Delsarte–Yudin bounds for 37 particles on the sphere S² with the flat-topped repulsion exp(−(r/0.8)³)

N = 37 classical particles lie on the unit sphere in ℝ³, and r is the chord between two. The energy E sums exp(−(r/0.8)³) over all 666 pairs, and E₀ is its minimum. Particles may coincide.

Bounds are rounded outwards (lower ones down, upper ones up). Gaps and the slack on the trial come from the printed bounds, and shares of the slack are rounded so that they add up.

Write exp(−(r/0.8)³) as f(t), with t = x·y = 1 − r²/2. The zonal polynomials of S² are P₁ = t, P₂ = (3t² − 1)/2, P₃ = (5t³ − 3t)/2, P₄ = (35t⁴ − 30t² + 3)/8, P₅ = (63t⁵ − 70t³ + 15t)/8, … By the addition theorem, each structure factor S_k = 1 + (2/37) Σ_pairs P_k(t) is a sum of squares. For h = Σ c_k P_k,
E = 684.5 c₀ − 18.5 h(1) + Σ_pairs (f − h) + 18.5 Σ_(k≥1) c_k S_k,
so E₀ ≥ 684.5 c₀ − 18.5 h(1) if h ≤ f and c₁, c₂, … ≥ 0. Numerically f = 0.144 + 0.342 P₁ + 0.347 P₂ + 0.212 P₃ + 0.0626 P₄ − 0.0221 P₅ − 0.0400 P₆ − 0.0268 P₇ + … The negative P₅ term rules out h = f.

Linear programs find h, and interval arithmetic proves h ≤ f. The dual optimum (uncertified) gives a particle w partners at each contact point t, and its first negative S_k shows the least degree worth trying next.
degree | t (w) with w ≥ 0.01 | f(t) | lower bound | next S_k ≤ −0.002 (k ≤ 30) | seconds
1 | −0.028 (36) | 0.003 | 2.1 | S₂ = −17 | 0.04
2 | −1 (9), 0.295 (27) | 2×10⁻⁷, 0.038 | 19.0 | S₃ = −18 | 0.07
3 | −0.591 (17.9), 0.53 (18.1) | 2×10⁻⁵, 0.169 | 56.4 | S₄ = −12 | 0.05
4 | −1 (2.9), −0.469 (15.1), 0.426 (15.8), 1 (2.2) | 2×10⁻⁷, 5×10⁻⁵, 0.091, 1 | 67.949 | S₇ = −1.2 | 0.06
7 | −0.994 (3.1), −0.454 (15.2), 0.438 (15.6), 1 (2.2) | 2×10⁻⁷, 6×10⁻⁵, 0.098, 1 | 68.000 | S₈ = −0.61 | 0.06
9 | −1 (3.1), −0.447 (15.4), 0.447 (15.4), 1 (2.1) | 2×10⁻⁷, 7×10⁻⁵, 0.103, 1 | 68.013 | – | 0.1

The best of 300 descents puts the particles on 12 sites, to within r = 0.02: 1 site holding 4 and 11 sites holding 3. Pairs of sites lie at t = −1 (×1), −0.999 (×5), −0.488 (×5), −0.457 (×5), −0.442 (×10), −0.431 (×5), −0.421 (×5), 0.421 (×5), 0.431 (×5), 0.454 (×5), 0.457 (×5), 0.460 (×10). Its S_k start 0.0056, 0.013, 0.029, 0.057, 0.11, 16, 0.037. Its verified energy gives 68.013 ≤ E₀ ≤ 68.327. Random positions average 96.20, so the correlation energy (the amount that the upper bound saves) is 27.87. Relative to the correlation energy, the gap is 238% at degree 1, 177% at 2, 43% at 3, 1.4% at 4, 1.2% at 7 and 1.1% at 9.

A short certificate is exactly
h = 0.12636 + 0.3057 P₁ + 0.3138 P₂ + 0.1911 P₃ + 0.0598 P₄ + 0.0032 P₇,
with h ≤ f proved on 25 subintervals. It has h(1) = 0.99996 against f(1) = 1, so E₀ ≥ 67.994. Its slack on the trial is 0.333. From unrounded values, the S_k supply 82.2% of that, including S₁ (9.5%), S₂ (22.7%), S₃ (30.5%) and S₄ (18.9%). The table shares out the rest, assigning the trial's pairs to the nearest local minimum of f − h.
t | P₁, P₂, P₃, P₄, P₇ | f | h | pairs | share of slack
−0.994 | −0.994, 0.982, −0.964, 0.941, −0.839 | 2×10⁻⁷ | −0.00003 | 57 | 0.6%
−0.455 | −0.455, −0.189, 0.447, −0.214, −0.123 | 0.00006 | 0.00006 | 285 | 3.7%
0.438 | 0.438, −0.212, −0.447, −0.183, 0.081 | 0.09754 | 0.09754 | 285 | 13.0%
1 | 1, 1, 1, 1, 1 | 1.00000 | 0.99996 | 39 | 0.5%

The same h gives E₀ ≥ 0.06318N² − 0.49998N for every N.
N | lower | trial's sites × occupancy | upper
35 | 59.896 | 11×3 + 1×2 | 60.192
36 | 63.8820 | 12×3 | 63.8999
37 | 67.994 | 1×4 + 11×3 | 68.327
38 | 72.232 | 2×4 + 10×3 | 72.786
39 | 76.597 | 3×4 + 9×3 | 77.335

Must particles come close? If all pairs have r ≥ r₀, h ≤ f is only needed there, and degree 30 gives E ≥ 68.046 for r₀ = 0.02, E ≥ 68.226 for r₀ = 0.05 and E ≥ 68.866 for r₀ = 0.1. The last exceeds the upper bound, so every ground state has a pair with r < 0.1.